Spin-polarized electrons in a Landau level at ν = 5/11 with V₁, V₃ and V₅ repulsion: bounds in the thermodynamic limit

Spin-polarized electrons are restricted to a Landau level of the infinite plane, at filling ν = 5/11. Pairs of relative angular momentum m have the energies V₁ = 1, V₃ = 1 and V₅ = 1, and the others none. The magnetic length is 1. Bound e, the least energy per particle of a translation-invariant state.

Bounds are rounded outwards (lower ones down, upper ones up). Gaps come from the printed numbers.

Uniform Hartree–Fock has e₀ = 2ν Σ V_m = 30/11. Fourier components b_G of the local filling add Σ b_G² U(G)/(2ν), where U = 4 Σ V_m L_m(G²) exp(−G²/2) = (12 − 36 G² + 26 G⁴ − (22/3) G⁶ + (5/6) G⁸ − (1/30) G¹⁰) exp(−G²/2). These periodic states (the crystals are triangular), averaged over translations, bound e from above. Each shows its first shells with |b_G| > 0.002, with U at the unrounded G, and r collects the other shells and the rounding.
Stripes of wave number 1, G ≈ 1.00, 2.00, 3.00: e₀ + (11/10)·[2·0.315²·(−2.750) + 2·0.045²·(−0.830) + 2·0.097²·(−0.587) + r] ≤ 2.104, with r ≈ −0.007.
Electron crystal, G ≈ 1.82, 3.15, 3.63: e₀ + (11/10)·[6·0.198²·(−0.271) + 6·0.044²·(−0.543) + 6·0.008²·(−1.165) + r] ≤ 2.650, with r ≈ −0.0002.
Two-electron bubbles, G ≈ 1.28, 2.22, 2.57: e₀ + (11/10)·[6·0.177²·(−1.663) + 6·0.031²·(−1.457) + 6·0.057²·(−1.387) + r] ≤ 2.311, with r ≈ −0.031.
Three-electron bubbles, G ≈ 1.05, 1.82, 2.10: e₀ + (11/10)·[6·0.173²·(−2.732) + 6·0.039²·(−0.271) + 6·0.060²·(−1.145) + r] ≤ 2.114, with r ≈ −0.04.

The pair projector on m has the Fourier transform 4π L_m(q²) exp(−q²/2), with Laguerre's L_m. A positive-definite interaction costs at least its Hartree energy less its self-energy, which for that projector is ν − (−1)^m per particle. Pairs with even m don't occur, so their energies can be changed freely, and the others can be lowered. So use any pair energies w_m with w_m ≤ V_m for odd m and P(x) = Σ w_m L_m(x) ≥ 0 for x = q² ≥ 0. Then e ≥ −(6/11) Σ_even w_m + (16/11) Σ_odd w_m.
With w₀, …, w₄ = 1.895, 1, 0.787, 0.429, 0.215, Σ w_m L_m(x) = 4.326 − 4.721 x + 3.364 x²/2! − 1.289 x³/3! + 0.215 x⁴/4!. An exact root count shows P ≥ 0, with local minima of 0.0014 at q ≈ 1.50 and 0.026 at q ≈ 3.12. So e ≥ (−6/11)·2.897 + (16/11)·1.429 ≥ 0.498.
With w₀, …, w₆ = 2.337, 1, 1.151, 1, 0.838, 0.484, 0.232, Σ w_m L_m(x) = 7.042 − 13.466 x + 17.499 x²/2! − 13.832 x³/3! + 6.738 x⁴/4! − 1.876 x⁵/5! + 0.232 x⁶/6!. An exact root count shows P ≥ 0, with local minima of 0.00074 at q ≈ 1.16, 0.010 at q ≈ 2.63 and 1.3 at q ≈ 4.00. So e ≥ (−6/11)·4.558 + (16/11)·2.484 ≥ 1.126.

The table gives the best such bound, with w_m to six places, as more m are used, so its rows are separate certificates that can beat the more coarsely rounded working above. It also describes the dual optimum (uncertified): the rings where P = 0, which carry all its structure factor, and its pairs per particle in each channel, which would be 10/11 without correlations.
m ≤ | e ≥ | gap | first rings, q | pairs, m = 1, 3, … | time
0 | 0.000 | 338% | – | – | 8 ms
2 | 0.000 | 338% | – | – | 0.1 s
4 | 0.499 | 258% | 1.50, 3.12 | 0.50, 0 | 0.7 s
6 | 1.130 | 156% | 1.15, 2.63, 4.00 | 0.87, 0.26, 0 | 0.7 s
8 | 1.130 | 156% | 1.16, 2.63, 4.00 | 0.87, 0.26, 0, 3.22 | 0.5 s
12 | 1.148 | 153% | 1.16, 2.60, 3.77 | 0.86, 0.29, 0, 3.00 | 0.7 s
20 | 1.168 | 150% | 1.13, 2.60, 3.77 | 0.91, 0.26, 0, 2.75 | 0.9 s
32 | 1.177 | 149% | 1.13, 2.59, 3.80 | 0.90, 0.28, 0, 2.67 | 2 s
So 1.177 ≤ e ≤ 2.104, with the lower bound from the row m ≤ 32, whose own certificate isn't printed. Gaps are shares of e₀ − 2.104 ≈ 0.623, and include the trial state's error.

Other fillings, with m ≤ 20:
ν | e ≥ | e ≤ | best state tried
1/6 | 0.000 | 0.169 | electron crystal
1/4 | 0.052 | 0.665 | two-electron bubbles
1/3 | 0.426 | 1.248 | two-electron bubbles
2/5 | 0.795 | 1.705 | three-electron bubbles
1/2 | 1.484 | 2.427 | stripes of wave number 1